Lehmann's bounds on three ¹A₁ levels of LiH₂³⁺ (isosceles triangle with apex angle 150°, R = 1.25 bohr)

Two electrons move in the continuum around fixed nuclei: H(1) and H(2) are each a distance R from Li, at an angle of 150°, where R = 1.25. In atomic units Ĥ = h₁ + h₂ + 1/r₁₂, with h = −∇²/2 − 1/r_H(1) − 3/r_Li − 1/r_H(2). Energies omit the nuclear repulsion, 2·3/1.25 + 1/2.415 ≈ 5.214. The point group is C2v, with H(1) at (0, 1.21, −0.19), Li at (0, 0, 0.13) and H(2) at (0, −1.21, −0.19). In the sector ¹A₁ (totally symmetric), the levels are E₀ ≤ E₁ ≤ …, with each multiplet counted once. Enclose the lowest few together.

Energy bounds are rounded outwards (lower ones and ρ down, upper ones up), and certified gaps are rounded up. Heights above E₀ and their percentages come from the printed bounds.

The states of h below −0.61 are counted by the eigenvalues above 1 of its Birman–Schwinger kernel. Expanding that in 1950 Sturmians, with a bound on the rest, shows that eigenvalue number 31 is at most 0.938, so there are only 30: 13×a₁ + 7×b₂ + 7×b₁ + 3×a₂. Gaussian orbitals |i⟩ approximate those, and 6×a₁ + 3×b₂ + 3×b₁ + a₂ more allow for correlation. Bounds on their residuals prove h ≥ Σ eᵢ|i⟩⟨i| − 0.61(1 − P), where P projects on all 43. These are the main ones used below, with their radius about the centre of charge, their mean inverse distance from each kind of centre (which shows where they sit) and their e:

orbital | √⟨r²⟩ | ⟨1/r_H(1)⟩ | ⟨1/r_Li⟩ | e
1a₁ | 0.588 | 0.81 | 3.00 | −6.108
2a₁ | 1.52 | 0.86 | 0.99 | −2.558
3a₁ | 1.6 | 0.61 | 0.90 | −2.236
4a₁ | 2.1 | 0.64 | 0.58 | −1.542
5a₁ | 2.6 | 0.42 | 0.49 | −1.245
6a₁ | 3.2 | 0.40 | 0.48 | −1.198
7a₁ | 3.5 | 0.35 | 0.46 | −1.112

Without repulsion a configuration has its bare energy, the sum of its e. A state with an electron outside P is only known to lie above −6.108 − 0.61 = −6.718, a ceiling on every bound from these orbitals. Bazley's projection restores part of the repulsion: by Cauchy–Schwarz, 1/r₁₂ is at least the operator that is (Q r₁₂ Q)⁻¹ on a set Q of configurations and 0 elsewhere, so that replacement lowers every level.

Alone in Q, a configuration is lifted by 1/⟨r₁₂⟩, which is less than its true ⟨1/r₁₂⟩, while the others stay at their bare energies. The lowest few are:

sector | configuration | bare | ⟨r₁₂⟩ | bare + 1/⟨r₁₂⟩ | ⟨1/r₁₂⟩
¹A₁ | (1a₁)² | −6.108 − 6.108 = −12.216 | 0.7296 | −10.85 | 1.87
¹A₁ | 1a₁ 2a₁ | −6.108 − 2.558 = −8.666 | 1.504 | −8.00 | 0.943
¹A₁ | 1a₁ 3a₁ | −6.108 − 2.236 = −8.344 | 1.510 | −7.68 | 0.901
¹A₁ | 1a₁ 4a₁ | −6.108 − 1.542 = −7.650 | 2.070 | −7.17 | 0.579
¹A₁ | 1a₁ 5a₁ | −6.108 − 1.245 = −7.353 | 2.478 | −6.95 | 0.486
¹A₁ | 1a₁ 6a₁ | −6.108 − 1.198 = −7.306 | 3.027 | −6.98 | 0.464
¹A₁ | 1a₁ 7a₁ | −6.108 − 1.112 = −7.220 | 3.233 | −6.91 | 0.442

That projection supplies a ρ ≤ Eₙ. Take the lowest n Ritz functions ψ of K correlated Gaussians, with upper bounds λ and residuals r = (Ĥ − λ)ψ. If their matrix of (Ĥ − x)(Ĥ − ρ) has k negative eigenvalues, then at least k levels lie between x and ρ, so Eₙ₋ₖ > x. That is Lehmann's bound. Even with half its kinetic energy, h is certified to stay above −11.1. So with T the electrons' kinetic energy and any s > 0, Ĥ + c ≥ (T + s)/2 for c = 22.2 + s/2. Dividing the product by Ĥ + c gives a weighted bound, in which (ρ + c)μ takes the place of ‖r‖² when x is near λ, for a certified μ ≥ 2⟨r|(T + s)⁻¹|r⟩. For comparison, "one by one" estimates the gap from applying that to single functions from the top down, each taking as its ρ the better of the result for the level above and Bazley's bound on it.

¹A₁ has 19·20/2 (a₁⊗a₁) + 10·11/2 (b₂⊗b₂) + 10·11/2 (b₁⊗b₁) + 4·5/2 (a₂⊗a₂) = 310 configurations. With Q made from the lowest orbitals:

orbitals | size of Q | E₀ ≥ | E₁ ≥ | E₂ ≥ | E₃ ≥
1 | 1 | −10.846 | −8.666 | −8.344 | −7.650
2 | 2 | −10.841 | −8.666 | −8.344 | −7.650
3 | 4 | −10.800 | −8.344 | −7.956 | −7.650
4 | 5 | −10.798 | −8.344 | −7.954 | −7.650
6 | 12 | −10.780 | −7.953 | −7.657 | −7.353
9 | 18 | −10.778 | −7.952 | −7.655 | −7.353
13 | 34 | −10.770 | −7.930 | −7.651 | −7.220
30 | 153 | −10.756 | −7.920 | −7.624 | −7.152
36 | 211 | −10.732 | −7.914 | −7.605 | −7.138
43 | 310 | −10.612 | −7.843 | −7.570 | −7.133

Take n = 3, ρ = −7.133, s = 5 and c = 24.7. In brackets is each Ritz value's gap to its weighted lower bound, with both rounded outwards:

K | λ₀ | λ₁ | λ₂ | seconds
12 | −10.450 (1.706) | −7.709 (3.227) | −7.440 (3.282) | 0.2
24 | −10.483 (0.129) | −7.781 (1.273) | −7.527 (1.189) | 0.7
48 | −10.492 (0.021) | −7.799 (0.196) | −7.543 (0.352) | 1.8
96 | −10.4937 (0.0029) | −7.802 (0.024) | −7.546 (0.041) | 5.4
192 | −10.49392 (0.00035) | −7.8023 (0.0036) | −7.5472 (0.0071) | 20
384 | −10.493948 (0.000059) | −7.80240 (0.00069) | −7.5473 (0.0013) | 80

At K = 384, the certified gaps compare with the estimates from the matrix's diagonal alone:

level | ‖r‖²/(ρ − λ) | unweighted gap | μ(ρ + c)/(ρ − λ) | weighted gap | one by one
E₀ | 0.483/3.360948 ≈ 0.14 | 0.15 | 1.10×10⁻⁵·17.567/3.360948 ≈ 5.7×10⁻⁵ | 0.000059 | 6.9×10⁻⁵
E₁ | 0.465/0.66940 ≈ 0.69 | 0.92 | 2.57×10⁻⁵·17.567/0.66940 ≈ 0.00067 | 0.00069 | 0.0017
E₂ | 0.477/0.4143 ≈ 1.2 | 0.94 | 2.96×10⁻⁵·17.567/0.4143 ≈ 0.0013 | 0.0013 | 0.0013

level | leading configurations (uncertified) | best enclosure | height above E₀
E₀ | (1a₁)² 97% | [−10.494007, −10.493948] | —
E₁ | 1a₁ 2a₁ 91% | [−7.80309, −7.80240] | [2.690858, 2.691607] (±0.014%)
E₂ | 1a₁ 3a₁ 91%, 1a₁ 7a₁ 6% | [−7.5486, −7.5473] | [2.945348, 2.946707] (±0.023%)